A moment hierarchy for spins 5/2 on a polyhedron of 6 quadrilaterals, 4 pentagons and 4 hexagons

All 22 sites have spin s = 5/2. H = Σ J Sᵢ·Sⱼ over 34 bonds:
J = 1 on the path 1–2–…–22, 1–7, 1–14, 2–17, 3–7, 4–22, 5–21, 6–9, 8–13, 10–20, 11–19, 12–15, 16–19, 18–22
It has 1.3×10¹⁷ states and 8 site symmetries. Enclose its ground-state energy E₀.

Bounds are rounded outwards (lower ones down, upper ones up). Gaps and percentages come from the printed bounds.

Luttinger–Tisza. As a matrix, J + diag(μ) ⪰ 0 for μ = 2.62 on {1,3,4,5,6,8,11…16,18,20,21,22}, 3 on {2,9,10,17} and 3.24 on {7,19}. Then H + ½Σ μSᵢ² is a sum of squares, and E₀ ≥ −½Σ μ s(s+1) = −½(16×2.62×8.75 + 4×3×8.75 + 2×3.24×8.75) ≥ −264.25. With s² instead, unentangled states have ⟨H⟩ ≥ −188.75.

Or split H into solvable pieces and their symmetry images, and add up the minima. S(A) sums the spins on the sites A:
  0.5 S₇·S(1,3,6,8) ≥ −0.5×(5/2)×(10 + 1) = −13.75; likewise S₁₉·S(11,16,18,20)
  0.5 S₁·S(2,7,14) ≥ −0.5×(5/2)×(15/2 + 1) = −10.625 [8 images]
  0.5 S₂·S(1,3,17) ≥ −0.5×(5/2)×(15/2 + 1) = −10.625; likewise S₉·S(6,8,10), S₁₀·S(9,11,20) and S₁₇·S(2,16,18)
  0.5 S₄·S(3,5,22) ≥ −0.5×(5/2)×(15/2 + 1) = −10.625 [8 images]
Pairs in several pieces get their full J: 2×0.5 = 1 on 1–2, 1–7, 1–14, 2–17, 4–5, 4–22 (and pairs equivalent by symmetry). So E₀ ≥ −2×13.75 − 8×10.625 − 4×10.625 − 8×10.625 = −240. Luttinger–Tisza's optimum would make 0.5 S₂·S(1,3,17) ≈ −13.1, below its minimum.

Matrix-product states of spin 0 keeping 10, 30, 100 and 300 multiplets (130 s) certify E₀ ≤ −199.25, −206.27, −208.97 and −209.59. From below, minimize ⟨H⟩ over moments that obey ⟨O†O⟩ ≥ 0 for O in a growing span of operators, and two commutator conditions that any ground state meets. Quadratics are Sᵢ·Sⱼ, Sᵢ×Sⱼ and the symmetric traceless tensors SᵢᵃSⱼᵇ (also with i = j). Gaps are relative to the best trial energy, −209.59:
  the identity and the 22 spins, which is Luttinger–Tisza with the best μ (40 moments, <0.1 s): E₀ ≥ −264.08, gap 26%
  + quadratics on the 34 bonds (402 moments, 0.3 s): E₀ ≥ −213.98, gap 2.1%
  + quadratics on 94 pairs within distance 2 (1689 moments, 4 s): E₀ ≥ −213.26, gap 1.8%
  + ⟨[H, Sᵢ·Sⱼ×Sₖ]⟩ = 0 on connected sites (1689 moments, 4 s): E₀ ≥ −213.25, gap 1.7%
  + ⟨[O†, [H, O]]⟩ ≥ 0 on bonds (1689 moments, 4 s): no gain at this precision
So −9.694 ≤ E₀/22 ≤ −9.526. Entanglement gains at least −188.75 + 209.59 = 20.84, and the enclosure's width, 3.66, is 18% of that.

The quadratics gain 50.82 in reaching −213.26. That bound falls to −217.54 (8% of the gain lost) without Sᵢ·Sⱼ, falls to −254.05 (80% of the gain lost) without Sᵢ×Sⱼ and barely changes without the tensors.

Uncertified mean ⟨Sᵢ·Sⱼ⟩ in the last relaxation (trial state in brackets), for 58 of the 231 pairs:
  distance 1: −6.99 (−6.95) on 8 pairs like 1–2, −5.71 (−5.59) on 8 pairs like 1–7, −5.81 (−5.62) on 8 pairs like 1–14, −6.68 (−6.65) on 2 pairs like 2–17, −5.87 (−5.74) on 4 pairs like 4–5, −7.07 (−7.03) on 4 pairs like 4–22
  distance 2: 5.94 (5.98) on 4 pairs like 1–3
  distance 3: −4.48 (−4.46) on 8 pairs like 1–4
  distance 4: 1.81 (1.69) on 8 pairs like 1–10
  distance 5: −1.77 (−1.74) on 4 pairs like 1–20
The pieces' gap of 15% arises as the trial state's unrounded correlations give 0.5 S₇·S(1,3,6,8) ≈ −11.2 against −13.75, 0.5 S₁·S(2,7,14) ≈ −9.1 against −10.625, 0.5 S₂·S(1,3,17) ≈ −10.27 against −10.625 and 0.5 S₄·S(3,5,22) ≈ −9.2 against −10.625.

With ⟨H⟩ at most the trial energy, quadratics and commutators certify that in any ground state ⟨Sᵢ·Sⱼ⟩, averaged over the 8 pairs like 1–7, is in [−6.44, −4.52], out of [−8.75, 6.25]. Likewise S(S+1) ≤ 35.3, so the total spin is at most 5.